Bounds on the spread of a 8σ hole in HBeBr

HBeBr is linear, in the order H–Be–Br along z. It has Be–H = 1.32 Å and Be–Br = 1.97 Å. Ĥ is the Coulomb Hamiltonian of 10 electrons (30 more are frozen) in 9 orbitals: 8σ² 9σ² 10σ² 4π⁴ of Hartree–Fock (RHF) in cc-pVDZ, and the 4 virtual combinations closest to the ANO-RCC-MB space. Its rounded integrals define a finite-basis problem, not the continuum one. Energies are in eV, with totals counted from E(RHF) = −2587.669 Eh. The Fock levels are 8σ −27.38 (84% on Br), 9σ −14.00 (64% on Br), 10σ −12.94, 4π −11.72 (93% on Br), 5π 3.37 (93% on Be), 11σ 6.52 (68% on Be) and 12σ 18.81 (54% on Be). Percentages are uncertified weights of orbitals on atoms and, below, of vectors in excitations i → a of the RHF determinant (only the largest are listed).

ψ is the lowest of 1436 ¹A₁ states (in C₂v). An electron is suddenly removed from 8σ. Bound the probability F(t) that the ion is left less than t above ψ, from k Lanczos steps on the normalized hole state. Their diagonal and off-diagonal elements a_k and b_k are fixed by its first 2k energy moments (ψ comes from an untimed, verified diagonalization). Bounds are rounded outwards. Widths are taken from the printed bounds; other table entries, intermediate steps and diagnostics use unrounded values.

The 8σ spin orbital has occupation 0.9989, and its hole spreads over 2308 ²A₁ states with mean a₁ = 27.672, against Koopmans' 27.38. The variance, b₁² = 3.967², is 35% 8σ 4π → 5π, 17% 8σ² → 11σ and 14% 8σ 10σ → 11σ. By Cantelli, F(24) ≤ 3.967²/(3.967² + 3.672²) ≈ 0.539 and F(36) ≥ 8.328²/(3.967² + 8.328²) > 0.814.

With a₂ = 44.341 and b₂ = 11.620, the orthonormal polynomials at t = 30 are p₁ = 2.328/3.967 = 0.5868 and p₂ = (−14.341×0.5868 − 3.967)/11.620 = −1.0656. So a line at 30 can hold at most 1/(1 + 0.5868² + 1.0656²) ≈ 0.404. It does so when the Lanczos matrix is extended to 3×3 with the diagonal element 30 − 11.620×0.5868/(−1.0656) ≈ 36.4, which gives the rounded weights 0.5806 at 25.3, 0.4032 at 30 and 0.0162 at 53.1. By the Chebyshev–Markov–Stieltjes inequalities, its weight below t, without and with that line, encloses the true one: F(30) is in [0.580, 0.984]. No gap is needed.

The chain goes on with (a, b) = (50.9, 20.4), (59.1, 25.3), …, and 32 steps take 180 ms. The table bounds F(t), and its last row the most that any cell of a fine partition of the energy axis can hold:
t | k = 1 | k = 2 | k = 4 | k = 8 | k = 16 | k = 32
24 | [0, 0.539] | [0, 0.287] | [0, 0.194] | [0, 0.166] | [0, 0.140] | [0.001, 0.105]
26 | [0, 0.850] | [0, 0.781] | [0, 0.764] | [0.004, 0.681] | [0.024, 0.580] | [0.104, 0.407]
27 | [0, 0.973] | [0.001, 0.967] | [0.039, 0.941] | [0.057, 0.929] | [0.115, 0.868] | [0.170, 0.764]
28 | [0.006, 1] | [0.156, 0.980] | [0.285, 0.963] | [0.348, 0.956] | [0.381, 0.952] | [0.476, 0.943]
29 | [0.100, 1] | [0.402, 0.982] | [0.509, 0.971] | [0.604, 0.961] | [0.693, 0.956] | [0.797, 0.951]
30 | [0.255, 1] | [0.580, 0.984] | [0.647, 0.976] | [0.741, 0.965] | [0.835, 0.957] | [0.895, 0.952]
32 | [0.543, 1] | [0.761, 0.988] | [0.788, 0.983] | [0.858, 0.969] | [0.916, 0.959] | [0.937, 0.954]
36 | [0.814, 1] | [0.879, 0.994] | [0.895, 0.990] | [0.925, 0.978] | [0.944, 0.966] | [0.948, 0.960]
any one line | ≤ 1 | ≤ 0.97 | ≤ 0.92 | ≤ 0.88 | ≤ 0.76 | ≤ 0.66

Diagonalization (uncertified) finds the main lines 0.077 at 24.54 (42% 9σ 4π → 5π), 0.12 at 26.85 (54% 10σ 4π² → 5π²), 0.45 at 27.10 (45% 8σ hole) and 0.15 at 28.57 (29% 9σ² → 11σ). The widest interval left, at t = 27, is 0.10 eV from the line at 27.10. No line has half the weight, but 32 steps do not prove it.

For each hole, the same bounds on F at a window's two ends bound the weight in it:
hole | occupation | a₁ | b₁ | k | heaviest Ritz line | window | weight in it
8σ | 0.999 | 27.67 | 3.97 | 32 | 0.645 at 27.47 | 25 to 29 | [0.546, 0.918]
9σ | 0.992 | 14.32 | 3.41 | 32 | 0.922 at 13.65 | 12 to 16 | [0.941, 0.943]
10σ | 0.989 | 13.19 | 3.75 | 32 | 0.912 at 12.26 | 10 to 14 | [0.937, 0.939]
4π | 0.996 | 12.00 | 3.29 | 32 | 0.960 at 11.39 | 9 to 13 | [0.960, 0.961]